A three-state model of the quadrupole moment Θ_zz of NCO, bounded by hand

NCO is linear, in the order N–C–O along z. It has N–C = 1.23 Å and C–O = 1.18 Å. Take the Coulomb Hamiltonian Ĥ of 15 electrons (6 more are frozen) in 10 orbitals: 4σ² 5σ² 6σ² 1π⁴ 7σ² 2π³ of Hartree–Fock (ROHF) in cc-pVDZ, and the lowest 2 of the 4 virtual combinations closest to the STO-3G space. A is the quadrupole moment Θ_zz, ½Σq(3z² − r²) over all charges q, about the centre of nuclear charge (in ea₀²).

Keep only the ROHF determinant Φ and the normalized parts 2π² → 3π² of ĤΦ and 1π → 3π of AΦ. In that order, rounding defines a finite model. With rows separated by semicolons, the energy above Φ's, in 0.01 Eh, is
H = [0, 17, 0; 17, 111, 13; 0, 13, 82],
and A = −4.34 + 0.1B, with
B = [0, 0, 48; 0, 38, 0; 48, 0, 2].
Enclose ⟨B⟩ in the lowest eigenvector ψ of H, whose eigenvalue is E₀. Bounds are rounded outwards.

The bounds on s² and 2sΔ, and the second proof's energy U, are rounded up before they are used. Widths and the percentage come from the printed numbers.

Without its first row and column, H has Gershgorin discs that start at 111 − 13 = 98 and 82 − 13 = 69. By interlacing, its second eigenvalue is at least β = 69. The discs of B give −48 ≤ B ≤ 50. A trial vector with mean energy U and variance σ² is within an angle of ψ whose sine s obeys s² ≤ σ²/(σ² + (β − U)²). If B has mean b and variance Δ² in it, splitting ψ along and across it gives b − 2sΔ − s²(b + 48) ≤ ⟨B⟩ ≤ b + 2sΔ + s²(50 − b).

Φ itself has U = b = 0, σ² = 17² = 289 and Δ² = 48² = 2304. So s² ≤ 289/(289 + 69²) ≈ 0.0573, 2sΔ ≤ 23.0, and ⟨B⟩ lies in [−26, 26].

First-order perturbation theory gives (1, −17/111, 0/82), and 20 times that rounds to v = (20, −3, 0). Then v·v = 409, Hv = (−51, 7, −39) and Bv = (0, −114, 960), so U = −1041/409 ≈ −2.54523, σ² = 4171/409 − U² ≈ 3.7198, b = 342/409 ≈ 0.836 and Δ² = 934596/409 − b² ≈ 2284. So s² ≤ 3.7198/(3.7198 + 71.545²) ≈ 0.000727, 2sΔ ≤ 2.58, and ⟨B⟩ lies in [−1.8, 3.5].

Correcting each entry but the first by its residual over H_ii − U gives (20, −3 + 0.6/113.5, 39/84.5), and 5 times that rounds to v = (100, −15, 2). Then v·v = 10229, Hv = (−255, 61, −31) and Bv = (96, −570, 4804), so U = −26477/10229 ≈ −2.588425, σ² = 69707/10229 − U² ≈ 0.11470, b = 27758/10229 ≈ 2.714 and Δ² = 23412532/10229 − b² ≈ 2281. So s² ≤ 0.11470/(0.11470 + 71.588²) ≈ 2.24×10⁻⁵, 2sΔ ≤ 0.453, and ⟨B⟩ lies in [2.25, 3.17].

Correcting each entry but the first by its residual over H_ii − U gives (100, −15 − 22.2/113.6, 2 + 25.8/84.6), and 5 times that rounds to v = (500, −76, 12). Then v·v = 255920, Hv = (−1292, 220, −4) and Bv = (576, −2888, 24024), so U = −662768/255920 ≈ −2.58974680, σ² = 1717680/255920 − U² ≈ 0.0049965, b = 795776/255920 ≈ 3.109 and Δ² = 585824896/255920 − b² ≈ 2279. So s² ≤ 0.0049965/(0.0049965 + 71.59²) ≈ 9.75×10⁻⁷, 2sΔ ≤ 0.0943, and ⟨B⟩ lies in [3.01, 3.21].

A second proof needs no gap. If H + λB − L is positive, its mean in ψ gives λ⟨B⟩ ≥ L − E₀ ≥ L − U, with U = −2.58974 from the last v. Each L is just under the lowest eigenvalue of H + λB, found numerically, at the best of 12 round λ of each sign. For λ = 0.001 and L = −2.58677 that matrix is [2.58677, 17, 0.048; 17, 113.62477, 13; 0.048, 13, 84.58877]. Eliminating from the last row up, exactly but shown rounded, leaves [2.586743, 16.992623; 16.992623, 111.626869], and finally 2.586743 − 16.992623²/111.626869 ≈ 7×10⁻⁶. All pivots are positive, so ⟨B⟩ ≥ (−2.58677 + 2.58974)/0.001 = 2.97.

For λ = −0.002 and L = −2.59603 that matrix is [2.59603, 17, −0.096; 17, 113.52003, 13; −0.096, 13, 84.59203]. Eliminating from the last row up, exactly but shown rounded, leaves [2.595921, 17.014753; 17.014753, 111.522206], and finally 2.595921 − 17.014753²/111.522206 ≈ 9×10⁻⁶. All pivots are positive, so ⟨B⟩ ≤ (−2.59603 + 2.58974)/(−0.002) = 3.145.

The second proof's interval is about as wide as the overlap of the first's intervals. Together they put ⟨B⟩ in [3.01, 3.145], and this model's ⟨A⟩ in [−4.039, −4.0255] ea₀². Diagonalization (uncertified) gives E₀ = −2.58979, a second eigenvalue of 77.5 against β = 69, and ⟨B⟩ = 3.058, of whose size the width is 4.4%. With all ²B₂ states of these orbitals, ⟨A⟩ would be −3.55; the bounds cover neither the truncation nor the rounding.